Moment hierarchy for a compass–Γ-type model on a partly bond-decorated Shastry–Sutherland lattice, K = (−1, −1, −1), Γ = 1

Spins 1/2 with Pauli matrices σ = (X, Y, Z) sit on the infinite Shastry–Sutherland lattice with an extra site on each bond of one kind. Its 2D cell has twelve sites (A1 to A4, B1 to B8), and B3(0,−1) is B3 shifted by (0,−1) cells. Each cell's 18 bonds form three symmetry classes:
class 1, K₁ = −1: x-bonds A1–B2, A1–B5, A2–B1, A2–B4, A3–B3(0,−1), A3–B6, A4–B7, A4–B8 (making three-site paths)
class 2, K₂ = −1: y-bonds A1–B6(1,0), A1–B7(0,−1), A2–B3, A2–B8(−1,0), A3–B1, A3–B5, A4–B2, A4–B4 (making three-site paths)
class 3, K₃ = −1: z-bonds A1–A2, A3–A4(−1,−1) (original bonds, making dimers)
H = Σ K σᵞᵢσᵞⱼ + Γ Σ (σᵅᵢσᵝⱼ + σᵝᵢσᵅⱼ) counts each bond once, with Γ = 1. Here γ is the bond's own axis, and α and β are the other two. Bound the ground-state energy per site, e.

Bounds and proved ranges are rounded outwards (lower ends down, upper ends up). Gaps and percentages come from the printed numbers.

Let k₁, k₂, k₃ be the means of ⟨σᵞσᵞ⟩ over each class and g₁, g₂, g₃ those of ⟨σᵅσᵝ + σᵝσᵅ⟩ over each class. Then e = −(2/3)k₁ − (2/3)k₂ − (1/6)k₃ + (2/3)g₁ + (2/3)g₂ + (1/6)g₃. One bond is diagonal in Bell states, with levels 1, 1, −3, 1. Term by term, e ≥ −(3/2) × 3 = −4.5000.

Any state bounds e from above. These repeat a unit along the given cell vectors, perhaps with commuting or disjoint gates on top, so that interval arithmetic can evaluate them on the infinite lattice.
optimized unit | repeated by | e ≤
24 unentangled spins | (1,1) (1,−1) | −1.4251
24 spins with 36 commuting gates exp(−iθSᶻSᶻ), one a bond, in local axes | (1,1) (1,−1) | −1.8945
two 12-site clusters | (1,1) (1,−1) | −1.8217
two 12-site clusters joined by six 4-site gates | (1,1) (1,−1) | −1.9394

The matrix ⟨P†Q⟩ over any list of operators is positive semidefinite in every state. A ground state averaged over symmetries keeps its energy, so entries can be equated under translations and 8 point operations, and many vanish or coincide by spin symmetries and time reversal. Optimizing over the remaining entries, or moments, is a semidefinite program, whose dual certificate is verified in interval arithmetic. Lists are centred on A1 and B1, with 1 included, and reach is the sum of an operator's sites' distances from the centre, in bonds. For example, with A1, B2, B6(1,0), A2 as sites 0 to 3, the matrix's real part includes
P \ Q | X₀ | X₁ | Y₃ | iZ₀Y₂ | iZ₀Z₁
X₀ | 1 | k₁ | (1/2)g₃ | k₂ | ⟨Y₀Z₁⟩
X₁ | k₁ | 1 | ⟨X₁Y₃⟩ | 0 | ⟨Z₀Y₁⟩
Y₃ | (1/2)g₃ | ⟨X₁Y₃⟩ | 1 | 0 | 0
iZ₀Y₂ | k₂ | 0 | 0 | 1 | ⟨Z₁Y₂⟩
iZ₀Z₁ | ⟨Y₀Z₁⟩ | ⟨Z₀Y₁⟩ | 0 | ⟨Z₁Y₂⟩ | 1

rung | operators added (how many at each centre) | moments | e ≥ | relative gap to −1.9394 | seconds
1 | X, Y, Z to reach 1 (18+9); H's own bond strings to reach 1 (15+6) | 81 | −2.3390 | 21% | <0.1
2 | X, Y, Z to reach 3 (84+69); H's own bond strings to reach 3 (39+30) | 957 | −2.3390 | 21% | 0.7
3 | other Pauli strings on bonds to reach 1 (30+12) | 1389 | −2.1418 | 10% | 1
4 | X, Y, Z to reach 7 (390+387); H's own bond strings to reach 4 (48+33) | 4320 | −2.1163 | 9.1% | 89

Starting from rung 3's −2.1418, each group of operators is either dropped or extended by one shell, and the extensions' gains were used to choose rung 4:
operators | e ≥ if dropped | next reach (how many) | moments | e ≥ if extended
X, Y, Z | −2.3390 | 4 (147+123) | 1881 | −2.1258
H's own bond strings | −2.1441 | 4 (48+33) | 1533 | −2.1417
other Pauli strings on bonds | −2.3390 | not run | – | –
Of the extensions that were run, that of X, Y, Z gains most, 0.016 or 7.9% of that rung's gap.

Rung 4 raises the −4.5000 found by hand to −2.1163, with a separate certificate that isn't printed. So −2.1163 ≤ e ≤ −1.9394, which is 0.5143 to 0.6912 below the unentangled state's −1.4251. Diagonalizing 12 sites with periods (1,0) (0,1) gives an uncertified −1.9081, which the upper bound rules out for the infinite lattice. Minimizing and maximizing a mean under rung 3 and e ≤ −1.9394 bounds it too.
symmetry-averaged mean | rung 4, uncertified | best trial state | proved range
k₁ | 0.485 | 0.450 | 0.075 to 0.766
k₂ | 0.500 | 0.456 | 0.107 to 0.772
k₃ | 0.353 | 0.332 | not run
g₁ | −0.986 | −0.908 | not run
g₂ | −0.973 | −0.893 | not run
g₃ | −0.567 | −0.477 | −1.415 to 0.661

At other values of Γ, rung 3 and a state with commuting gates, its repeating unit and angles chosen afresh for each row, give these bounds, beside some of the rung's uncertified means:
Γ | e ≥ | e ≤ | relative gap | g₁ | g₂ | g₃
0.25 | −1.1142 | −0.9803 | 14% | −0.87 | −0.85 | −0.62
0.5 | −1.4444 | −1.2780 | 13% | −0.95 | −0.94 | −0.60
0.75 | −1.7899 | −1.5830 | 13% | −0.98 | −0.97 | −0.59
1.25 | −2.4977 | −2.2039 | 13% | −1.00 | −0.99 | −0.60
1.5 | −2.8564 | −2.5178 | 13% | −1.01 | −1.00 | −0.60
2 | −3.5797 | −3.1427 | 14% | −1.02 | −1.01 | −0.61